A lower bound from an effective Hamiltonian: 6 electrons in 5 orbitals of triplet allyl alcohol

Triplet allyl alcohol (C₃H₆O, SMILES C=CCO, with its heavy atoms numbered from the left). Bond lengths in Å: C3–O 1.41. We keep 6 electrons in 5 delocalized ROHF/6-31G orbitals of the triplet, named by their main parts, and freeze the other 26. Filled in the mean field: 1 = σ(C3–O) + sp(O), 2 = σ(C3–O) − sp(O). Half filled: 3 = p(C1), 4 = p(C2). Empty: 5 = σ*(C3–O).
H = Σ h_pq E_pq + ½ Σ (pq|rs) (E_pq E_rs − δ_qr E_ps), where E_pq = a†_p↑ a_q↑ + a†_p↓ a_q↓. It is defined by these rounded integrals, in millihartree, with h_pq = h_qp and (pq|rs) = (qp|rs) = (rs|pq). Any others are small, and are set to zero.
h11 = −3479, h22 = −2878, h33 = −1297, h44 = −1531, h55 = −2082, h12 = 27, h13 = −28, h14 = −27, h15 = 341, h23 = −48, h24 = −36, h25 = 128, h34 = −58, h35 = 74, h45 = 63
(11|11) = 807, (11|22) = 658, (11|33) = 162, (11|44) = 229, (11|55) = 652, (22|22) = 726, (22|33) = 152, (22|44) = 211, (22|55) = 553, (33|33) = 515, (33|44) = 317, (33|55) = 190, (44|44) = 502, (44|55) = 266, (55|55) = 662
(12|12) = 112, (15|15) = 127, (23|23) = 2, (24|24) = 2, (25|25) = 88, (34|34) = 20, (35|35) = 3, (45|45) = 4
(11|12) = 3, (11|13) = 15, (11|14) = 14, (11|15) = −145, (11|23) = 22, (11|24) = 16, (11|25) = −29, (11|34) = 16, (11|35) = −23, (11|45) = −24, (22|12) = −73, (22|13) = 6, (22|14) = 9, (22|15) = −92, (22|23) = 27, (22|24) = 19, (22|25) = −89, (22|34) = 15, (22|35) = −23, (22|45) = −20, (33|12) = 16, (33|13) = −3, (33|14) = −3, (33|15) = 13, (33|23) = −12, (33|24) = −3, (33|25) = 18, (33|34) = −44, (33|35) = 17, (33|45) = 6, (44|12) = 27, (44|13) = −2, (44|14) = −6, (44|15) = 18, (44|23) = −8, (44|24) = −9, (44|25) = 27, (44|34) = 41, (44|35) = 6, (44|45) = 21, (55|12) = 68, (55|13) = 11, (55|14) = 10, (55|15) = −40, (55|23) = 14, (55|24) = 9, (55|25) = 24, (55|34) = 18, (55|35) = −18, (55|45) = −19
(12|13) = 4, (12|14) = 4, (12|15) = 28, (12|23) = −6, (12|24) = −3, (12|25) = 43, (12|34) = 2, (13|15) = −6, (14|15) = −8, (14|25) = −4, (15|23) = −8, (15|24) = −7, (15|25) = 69, (15|35) = 8, (15|45) = 7, (23|25) = −9, (23|45) = −2, (24|25) = −7, (25|35) = 5, (25|45) = 4, (34|35) = −3, (34|45) = 3

The aim is a lower bound on the lowest triplet level from a small matrix. The search is for the few configurations that have to be treated exactly. The exact low levels and their states were computed first, by diagonalization. No proof relies on them, but they were used to pose the problem, and help to choose where to start, which bounds to try or keep and when to stop. A ket such as |2uudu⟩ is the normalized, spin-adapted configuration with those occupations n1, n2, …, where u and d are single electrons that raise and lower the running spin by ½ (Condon–Shortley phases, creators in orbital order). Numbers are shown rounded, so 0.00 need not be exactly zero, and bounds are rounded outwards. Any number whose inputs aren't all shown comes from unrounded values, and a list of the lowest or largest may stop within a tie.

Setting up
E₁ ≤ E₂ ≤ … are the levels of H on the 45 triplet configurations of 6 electrons.
Measure energies from ⟨22uu0|H|22uu0⟩ = −9800. The mean field of |22uu0⟩, F_pq = h_pq + Σ_r n_r [(pq|rr) − ½(pr|rq)], has F11 = −1077, F22 = −587, F33 = −106.5, F44 = −95, F55 = 565.5, F35 = 10 and F45 = 8, with the rest at most 5 in size.
The lowest diagonal energies:
  |22uu0⟩ at 0
  ⟨2uu20|H|2uu20⟩ = F44 − F22 + ½(44|44) − (22|44) − ½(23|23) + ½(24|24) + ½(34|34) = −95 + 587 + ½·502 − 211 − ½·2 + ½·2 + ½·20 = 542
  ⟨2u2u0|H|2u2u0⟩ = F33 − F22 + ½(33|33) − (22|33) + ½(23|23) − ½(24|24) + ½(34|34) = −106.5 + 587 + ½·515 − 152 + ½·2 − ½·2 + ½·20 = 596
  ⟨2uudu|H|2uudu⟩ = F55 − F22 − (22|55) − ½(23|23) + (24|24) + (1/6)(25|25) + 1.5(34|34) − ⅓(35|35) + (1/6)(45|45) = 565.5 + 587 − 553 − ½·2 + 2 + (1/6)·88 + 1.5·20 − ⅓·3 + (1/6)·4 = 644.8
  |2uduu⟩ at 654.5

Round 1
Gershgorin's theorem, with positive weights w, comes from a square (w_g c_f ± w_f c_g)² in the amplitudes of each two coupled configurations. Outside a chosen model space, it puts H above the diagonal matrix G_f = H_ff − R_f/w_f, with R_f = Σ |H_fg| w_g over the others outside. If the model space has m configurations, then by min-max level m + 1 is at least the lowest row G_f.
Take |22uu0⟩ as the model space. To reach a target t, start at w = 1 and keep raising each weight to the first whole number above R_f/(H_ff − t).
Take the target t = 190, the best for the fold below of ten that were tried, each raised by bisection as far as limited weights allow. Five rows fall short, the worst needing 841/352 = 2.4 for |2uu20⟩, 827/406 = 2.0 for |2u2u0⟩ and 621/464.5 = 1.3 for |2uduu⟩. The weights settle at 3 for |2uu20⟩ and |2u2u0⟩; 2 for |2uudu⟩, |2uduu⟩ and |2uuud⟩; 1 elsewhere. For example:
  |2u2u0⟩: 596 − (171 to |uu2ud⟩ + 127 to |0u2u2⟩ + 641 to 25 others)/3 = 283
Solving numerically puts the best energy e for the fold below near −29. For comparison, first take e = 0.
Let i and j run over a model space, and on the span of the other configurations let H be at least a diagonal matrix with entries b_f > e. Completing the square in their amplitudes folds them into the effective Hamiltonian M_ij = H_ij − Σ_f H_if H_fj/(b_f − e) (Löwdin's partitioning). As H − e has no more negative eigenvalues than M − e, and M falls as e rises, level k is at least the lesser of e and M's k-th eigenvalue.
Fold into |22uu0⟩, with b_f = G_f and e = 0. The largest terms:
  |20uu2⟩: coupling 88; H_ff = 1657, b_f − e = 581
  |uu2ud⟩: coupling 9.2; H_ff = 1896, b_f − e = 311
  |uduu2⟩: coupling −98; H_ff = 2032, b_f − e = 1450
  |02uu2⟩: coupling 127; H_ff = 2400, b_f − e = 1631
Then:
  M11 = 0 − 88²/581 − 127²/1631 − 98²/1450 − … = −30.9
So E₁ ≥ −30.9. As e falls from 0, M rises at the rate Σ H_1f²/(b_f − e)² = 0.037 at first, so the two meet below −31/1.04 = −29, rounded up.
Fold into |22uu0⟩, with b_f = G_f and e = −29. The largest terms:
  |20uu2⟩: coupling 88; H_ff = 1657, b_f − e = 610
  |uu2ud⟩: coupling 9.2; H_ff = 1896, b_f − e = 340
  |uduu2⟩: coupling −98; H_ff = 2032, b_f − e = 1479
  |02uu2⟩: coupling 127; H_ff = 2400, b_f − e = 1660
Then:
  M11 = 0 − 88²/610 − 127²/1660 − 98²/1479 − … = −29.9
So E₁ ≥ −29.9.
A configuration with the coupling v to M's eigenvector costs the bound v²/(b_f − e), against a second-order estimate of v²/(H_ff − e). Moving it into the model space should save about the difference, but moving in a low configuration may instead raise every b_f.
Candidates:
  |2u2u0⟩: H_ff = 596, v = 1, cost 0.003, estimate 0.002
  |2uu20⟩: H_ff = 542, v = −1, cost 0.004, estimate 0.002
  |20uu2⟩: H_ff = 1657, v = 88, cost 13, estimate 4.6
  |uduu2⟩: H_ff = 2032, v = −97.6, cost 6.4, estimate 4.6
  |02uu2⟩: H_ff = 2400, v = 127, cost 9.7, estimate 6.6
Moving in each pair, with a new scan of the targets for each, but keeping equal weights where they do nearly as well:
  |2u2u0⟩ and |2uu20⟩, with equal weights: E₁ ≥ −25.03
  |2u2u0⟩ and |20uu2⟩, with t = 200: E₁ ≥ −21.15
  |2u2u0⟩ and |uduu2⟩, with t = 200: E₁ ≥ −27.32
  |2u2u0⟩ and |02uu2⟩, with t = 210: E₁ ≥ −23.40
  |2uu20⟩ and |20uu2⟩, with t = 290: E₁ ≥ −21.36
  |2uu20⟩ and |uduu2⟩, with t = 270: E₁ ≥ −27.47
  |2uu20⟩ and |02uu2⟩, with t = 280: E₁ ≥ −23.56
  |20uu2⟩ and |uduu2⟩, with t = 200: E₁ ≥ −20.55
  |20uu2⟩ and |02uu2⟩, with t = 200: E₁ ≥ −19.45
  |uduu2⟩ and |02uu2⟩, with t = 200: E₁ ≥ −22.47

Round 2
Take |22uu0⟩, |20uu2⟩ and |02uu2⟩ as the model space.
Take the target t = 200. Four rows fall short, the worst needing 837/342 = 2.4 for |2uu20⟩, 822/396 = 2.1 for |2u2u0⟩ and 530/445 = 1.2 for |2uudu⟩. The weights settle at 3 for |2uu20⟩ and |2u2u0⟩; 2 for |2uudu⟩, |2uduu⟩ and |2uuud⟩; 1 elsewhere. For example:
  |2u2u0⟩: 596 − (171 to |uu2ud⟩ + 127 to |0u2u2⟩ + 636 to 24 others)/3 = 285
Fold into |22uu0⟩, |20uu2⟩ and |02uu2⟩, with b_f = G_f and e = −19.45. The largest terms:
  |2uuud⟩: couplings −2.3, 128, −32; H_ff = 721, b_f − e = 375
  |2uduu⟩: couplings −1.4, 78, −20; H_ff = 654.5, b_f − e = 336
  |u2uud⟩: couplings 0, −50, 121; H_ff = 1166, b_f − e = 467
  |u2duu⟩: couplings 0, −30, 74; H_ff = 1062, b_f − e = 432
  |uduu2⟩: couplings −98, 198, 91; H_ff = 2032, b_f − e = 1758
Then:
  M11 = 0 − 98²/1758 − 9.2²/340 − 9²/389 − … = −6.41
  M22 = 1657 − 128²/375 − 198²/1758 − 78²/336 − … = 1550.38
  M33 = 2400 − 121²/467 − 74²/432 − 43²/388 − … = 2338.41
  M23 = 112 + 50·121/467 + 128·32/375 − 198·91/1758 + … = 139.07
  M12 = 88 + 98·198/1758 + 9·39/389 + 2.3·128/375 + … = 101.99
M's lower triangle:
  |22uu0⟩: −6.41
  |20uu2⟩: 101.99, 1550.38
  |02uu2⟩: 131.68, 139.07, 2338.41
Its eigenvalues are −19.45, 1530.48 and 2371.35. So E₁ ≥ −19.45.
The eigenvector for E₁ is (1.00, −0.06, −0.05). Candidates:
  |2u2u0⟩: H_ff = 596, v = 1.3, cost 0.006, estimate 0.003
  |2uu20⟩: H_ff = 542, v = −1.2, cost 0.006, estimate 0.003
  |202uu⟩: H_ff = 1493, v = −11.32, cost 0.33, estimate 0.085
  |20u2u⟩: H_ff = 1456, v = 8.84, cost 0.25, estimate 0.053
  |uduu2⟩: H_ff = 2032, v = −114, cost 7.4, estimate 6.3
Moving in each pair, with a new scan of the targets for each, but keeping equal weights where they do nearly as well:
  |2u2u0⟩ and |2uu20⟩, with equal weights: E₁ ≥ −18.87
  |2u2u0⟩ and |202uu⟩, with t = 210: E₁ ≥ −18.90
  |2u2u0⟩ and |20u2u⟩, with t = 250: E₁ ≥ −18.81
  |2u2u0⟩ and |uduu2⟩, with t = 210: E₁ ≥ −18.17
  |2uu20⟩ and |202uu⟩, with t = 320: E₁ ≥ −18.87
  |2uu20⟩ and |20u2u⟩, with t = 290: E₁ ≥ −19.08
  |2uu20⟩ and |uduu2⟩, with t = 0.5 H_ff − 10: E₁ ≥ −18.15
  |202uu⟩ and |20u2u⟩, with t = 240: E₁ ≥ −18.86
  |202uu⟩ and |uduu2⟩, with t = 330: E₁ ≥ −18.09
  |20u2u⟩ and |uduu2⟩, with t = 0.5 H_ff − 30: E₁ ≥ −18.16

Round 3
Take |22uu0⟩, |20uu2⟩, |02uu2⟩, |202uu⟩ and |uduu2⟩ as the model space.
Take the target t = 330. Six rows fall short, the worst needing 833/212 = 3.9 for |2uu20⟩, 711/266 = 2.7 for |2u2u0⟩ and 526/315 = 1.7 for |2uudu⟩. The weights settle at 7 for |2uu20⟩; 5 for |2u2u0⟩; 4 for |2uudu⟩, |2uduu⟩ and |2uuud⟩; 2 for 11 more; 1 elsewhere. For example:
  |2uu20⟩: 542 − (177·2 to |uuu2d⟩ + 114·2 to |20u2u⟩ + 897 to 22 others)/7 = 331
Fold into |22uu0⟩, |20uu2⟩, |02uu2⟩, |202uu⟩ and |uduu2⟩, with b_f = G_f and e = −18.09. The largest terms:
  |2u2u0⟩: couplings 1, −5, 0, −105, 5.7; H_ff = 596, b_f − e = 357
  |2uuud⟩: couplings −2.3, 128, −32, 5.8, −7.3; H_ff = 721, b_f − e = 413
  |2uduu⟩: couplings −1.4, 78, −20, −23, −4.5; H_ff = 654.5, b_f − e = 402
  |u2uud⟩: couplings 0, −50, 121, 0, −19; H_ff = 1166, b_f − e = 562
  |ud2uu⟩: couplings 5.7, 0, 5.7, 173, 40.5; H_ff = 1936.5, b_f − e = 1042
  |u02u2⟩: couplings 0, 4, 6, 200, 13; H_ff = 2835, b_f − e = 1322
Then:
  M11 = 0 − 7.8²/479 − 9.2²/912 − 7²/569 − … = −0.61
  M22 = 1657 − 128²/413 − 78²/402 − 45²/365 − … = 1587.25
  M33 = 2400 − 121²/562 − 74²/555 − 43²/529 − … = 2352.43
  M44 = 1493 − 105²/357 − 200²/1322 − 173²/1042 − … = 1379.92
  M23 = 112 + 50·121/562 + 128·32/413 + 30·74/555 + … = 143.41
M's lower triangle:
  |22uu0⟩: −0.61
  |20uu2⟩: 89.58, 1587.249
  |02uu2⟩: 126.97, 143.41, 2352.43
  |202uu⟩: −8.40, 40.618, −5.98, 1379.92
  |uduu2⟩: −98.48, 198.907, 94.815, −2.38, 2025.53
Its eigenvalues are −18.08, 1368.66, 1516.15, 2048.97 and 2428.81. So E₁ ≥ −18.09.

A trial state for E₁
Let ψ be the normalized lowest state in a trial space of selected configurations, with the mean μ (an upper bound), the residual r = (H − μ)ψ and the variance σ² = |r|². Select |22uu0⟩, |20uu2⟩, |02uu2⟩, |202uu⟩ and |uduu2⟩. Then μ = −16.98 and σ² = 804. Here ψ = 1.00|22uu0⟩ − 0.06|20uu2⟩ + 0.06|uduu2⟩ − 0.05|02uu2⟩ + 0.01|202uu⟩.
The largest |r| are 9.8 on |02u2u⟩, 9.2 on |udu2u⟩ and 8.8 on |ud2uu⟩. Totals above each cut:
  above 5: 11 configurations, gain 0.45, share 88%
  above 3: 14 configurations, gain 0.49, share 94%
Here the gains are second-order estimates, and the shares are parts of |r|². Add all above 5, which takes the trial space from five to 16 configurations. Then μ = −17.4 and σ² = 83.9.

Result
So E₁ lies in [−18.09, −17.4], a window of 0.69. Diagonalization gives E₁ = −17.510 and E₂ = 470 (computed).

A second case: 6 electrons in a singlet, with the same Hamiltonian

The aim is a lower bound on the lowest singlet level from a small matrix. The search is for the few configurations that have to be treated exactly. Again the exact levels and states were used to pose the problem, and help to choose where to start, which bounds to try or keep and when to stop.

Setting up
E₁ ≤ E₂ ≤ … are the levels of H on the 50 singlet configurations of 6 electrons.
Measure energies from ⟨22ud0|H|22ud0⟩ = −9760. The mean field of |22ud0⟩ has F11 = −1077, F22 = −587, F33 = −106.5, F44 = −95, F55 = 565.5, F35 = 10 and F45 = 8, with the rest at most 5 in size.
The lowest diagonal energies:
  |22ud0⟩ at 0
  ⟨22200|H|22200⟩ = F33 − F44 + ½(33|33) + ½(44|44) − (33|44) − (34|34) = −106.5 + 95 + ½·515 + ½·502 − 317 − 20 = 160 (p(C2) → p(C1))
  ⟨22020|H|22020⟩ = F44 − F33 + ½(33|33) + ½(44|44) − (33|44) − (34|34) = −95 + 106.5 + ½·515 + ½·502 − 317 − 20 = 183 (p(C1) → p(C2))
  |2ud20⟩ at 506, |2u2d0⟩ at 560

Round 1
Take |22ud0⟩ as the model space.
Take the target t = 80, the best for the fold below of ten that were tried, each raised by bisection as far as limited weights allow. Six rows fall short, the worst needing 450/80 = 5.6 for |22200⟩, 444/103 = 4.3 for |22020⟩ and 843/426 = 2.0 for |2ud20⟩. The weights settle at 8 for |22200⟩; 6 for |22020⟩; 3 for |2ud20⟩ and |2u2d0⟩; 2 for |2udud⟩, |2uudd⟩ and |20u2d⟩; 1 elsewhere. For example:
  |22200⟩: 160 − (127 to |02202⟩ + 20·6 to |22020⟩ + 317 to 16 others)/8 = 89.5
Solving numerically puts the best energy e for the fold below near −76. For comparison, first take e = 0.
Fold into |22ud0⟩, with b_f = G_f and e = 0. The largest terms:
  |22200⟩: coupling −57; H_ff = 160, b_f − e = 89
  |22020⟩: coupling 64; H_ff = 183, b_f − e = 82
  |20ud2⟩: coupling 88; H_ff = 1657, b_f − e = 507
  |02ud2⟩: coupling 127; H_ff = 2400, b_f − e = 1562
Then:
  M11 = 0 − 64²/82 − 57²/89 − 88²/507 − … = −120.53
So E₁ ≥ −120.6. As e falls from 0, M rises at the rate Σ H_1f²/(b_f − e)² = 1.07 at first, so the two meet below −121/2.07 = −58.
Fold into |22ud0⟩, with b_f = G_f and e = −76. The largest terms:
  |22200⟩: coupling −57; H_ff = 160, b_f − e = 165
  |22020⟩: coupling 64; H_ff = 183, b_f − e = 158
  |20ud2⟩: coupling 88; H_ff = 1657, b_f − e = 583
  |02ud2⟩: coupling 127; H_ff = 2400, b_f − e = 1638
Then:
  M11 = 0 − 64²/158 − 57²/165 − 88²/583 − … = −76.6
So E₁ ≥ −76.6.
Candidates:
  |22200⟩: H_ff = 160, v = −57, cost 19, estimate 14
  |22020⟩: H_ff = 183, v = 64, cost 26, estimate 16
  |20ud2⟩: H_ff = 1657, v = 88, cost 13, estimate 4.5
Moving in each one, with a new scan of the targets for each:
  |22200⟩, with t = 120: E₁ ≥ −76.9
  |22020⟩, with t = 100: E₁ ≥ −71.0
  |20ud2⟩, with t = 80: E₁ ≥ −69.5

Round 2
Take |22ud0⟩ and |20ud2⟩ as the model space.
Take the target t = 80. Five rows fall short, the worst needing 450/80 = 5.6 for |22200⟩, 444/103 = 4.3 for |22020⟩ and 839/426 = 2.0 for |2ud20⟩. The weights settle at 8 for |22200⟩; 6 for |22020⟩; 3 for |2ud20⟩ and |2u2d0⟩; 2 for |2udud⟩, |2uudd⟩ and |20u2d⟩; 1 elsewhere. For example:
  |22200⟩: 160 − (127 to |02202⟩ + 20·6 to |22020⟩ + 317 to 16 others)/8 = 89.5
Fold into |22ud0⟩ and |20ud2⟩, with b_f = G_f and e = −69.5. The largest terms:
  |22200⟩: couplings −57, 0; H_ff = 160, b_f − e = 159
  |22020⟩: couplings 64, 0; H_ff = 183, b_f − e = 151
  |2uudd⟩: couplings −2.4, 136; H_ff = 723.5, b_f − e = 431
  |2udud⟩: couplings 1.4, −78; H_ff = 622.5, b_f − e = 215
  |udud2⟩: couplings −98, 198; H_ff = 2032, b_f − e = 1591
Then:
  M11 = 0 − 64²/151 − 57²/159 − 127²/1744 − … = −63.7
  M22 = 1657 − 136²/431 − 78²/215 − 198²/1591 − … = 1523.6
  M12 = 88 + 98·198/1591 − 127·112/1744 + 9·33/196 + … = 95.4
M's lower triangle:
  |22ud0⟩: −63.7
  |20ud2⟩: 95.4, 1523.6
Its eigenvalues are −69.4 and 1529.3. So E₁ ≥ −69.5.
The eigenvector for E₁ is (1.00, −0.06). Candidates:
  |22200⟩: H_ff = 160, v = −56, cost 20, estimate 14
  |22020⟩: H_ff = 183, v = 64, cost 27, estimate 16
  |02ud2⟩: H_ff = 2400, v = 120, cost 8.3, estimate 5.8
Moving in each pair, with a new scan of the targets for each:
  |22200⟩ and |22020⟩, with t = 140: E₁ ≥ −60.7
  |22200⟩ and |02ud2⟩, with t = 120: E₁ ≥ −61.8
  |22020⟩ and |02ud2⟩, with t = 100: E₁ ≥ −62.7

Round 3
Take |22ud0⟩, |20ud2⟩, |22200⟩ and |22020⟩ as the model space.
Take the target t = 140. Three rows fall short, needing 835/366 = 2.3 for |2ud20⟩, 806/420 = 1.9 for |2u2d0⟩ and 651/482.5 = 1.3 for |2udud⟩. The weights settle at 3 for |2ud20⟩ and |2u2d0⟩; 2 for |2udud⟩ and |2uudd⟩; 1 elsewhere. For example:
  |2u2d0⟩: 560 − (181.3 to |uu2dd⟩ + 127 to |0u2d2⟩ + 602.3 to 25 others)/3 = 256.5
Fold into |22ud0⟩, |20ud2⟩, |22200⟩ and |22020⟩, with b_f = G_f and e = −60.7. The largest terms:
  |2uudd⟩: couplings −2.4, 136, 0, 0; H_ff = 723.5, b_f − e = 429
  |2udud⟩: couplings 1.4, −78, 0, −4; H_ff = 622.5, b_f − e = 225
  |20202⟩: couplings 0, −48, 88, 0; H_ff = 1784, b_f − e = 1209
  |20022⟩: couplings 0, 72, 0, 88; H_ff = 1873, b_f − e = 1260
  |udud2⟩: couplings −98, 198, 0, 0; H_ff = 2032, b_f − e = 1587
  |02ud2⟩: couplings 127, 112, 0, 0; H_ff = 2400, b_f − e = 1735
Then:
  M11 = 0 − 127²/1735 − 98²/1587 − 9²/277 − … = −16.6
  M22 = 1657 − 136²/429 − 78²/225 − 198²/1587 − … = 1527.2
  M33 = 160 − 127²/2052 − 88²/1209 − 98²/1749 − … = 137.7
  M44 = 183 − 127²/2025 − 88²/1260 − 98²/1698 − … = 160.7
  M24 = 0 − 72·88/1260 − 37·13/207 − 78·4/225 + … = −8.9
M's lower triangle:
  |22ud0⟩: −16.6
  |20ud2⟩: 95.7, 1527.24
  |22200⟩: −55.6, 2.4, 137.7
  |22020⟩: 64.2, −8.9, 19.9, 160.7
Its eigenvalues are −60.6, 155.1, 181.3 and 1533.2. So E₁ ≥ −60.7.

A trial state for E₁
Select |22ud0⟩, |20ud2⟩, |22200⟩ and |22020⟩. Then μ = −41.9 and σ² = 28500. Here ψ = 0.91|22ud0⟩ + 0.28|22200⟩ − 0.28|22020⟩ − 0.05|20ud2⟩.
The largest |r| are 111 on |02ud2⟩, 99 on |udud2⟩ and 36 on |02202⟩. Add all above 30, and then any whose new residuals are above it, which takes the trial space from four to 10 configurations. Then μ = −54.08 and σ² = 2620.

Result
So E₁ lies in [−60.7, −54], a window of 6.7. Diagonalization gives E₁ = −55.66 and E₂ = 159 (computed).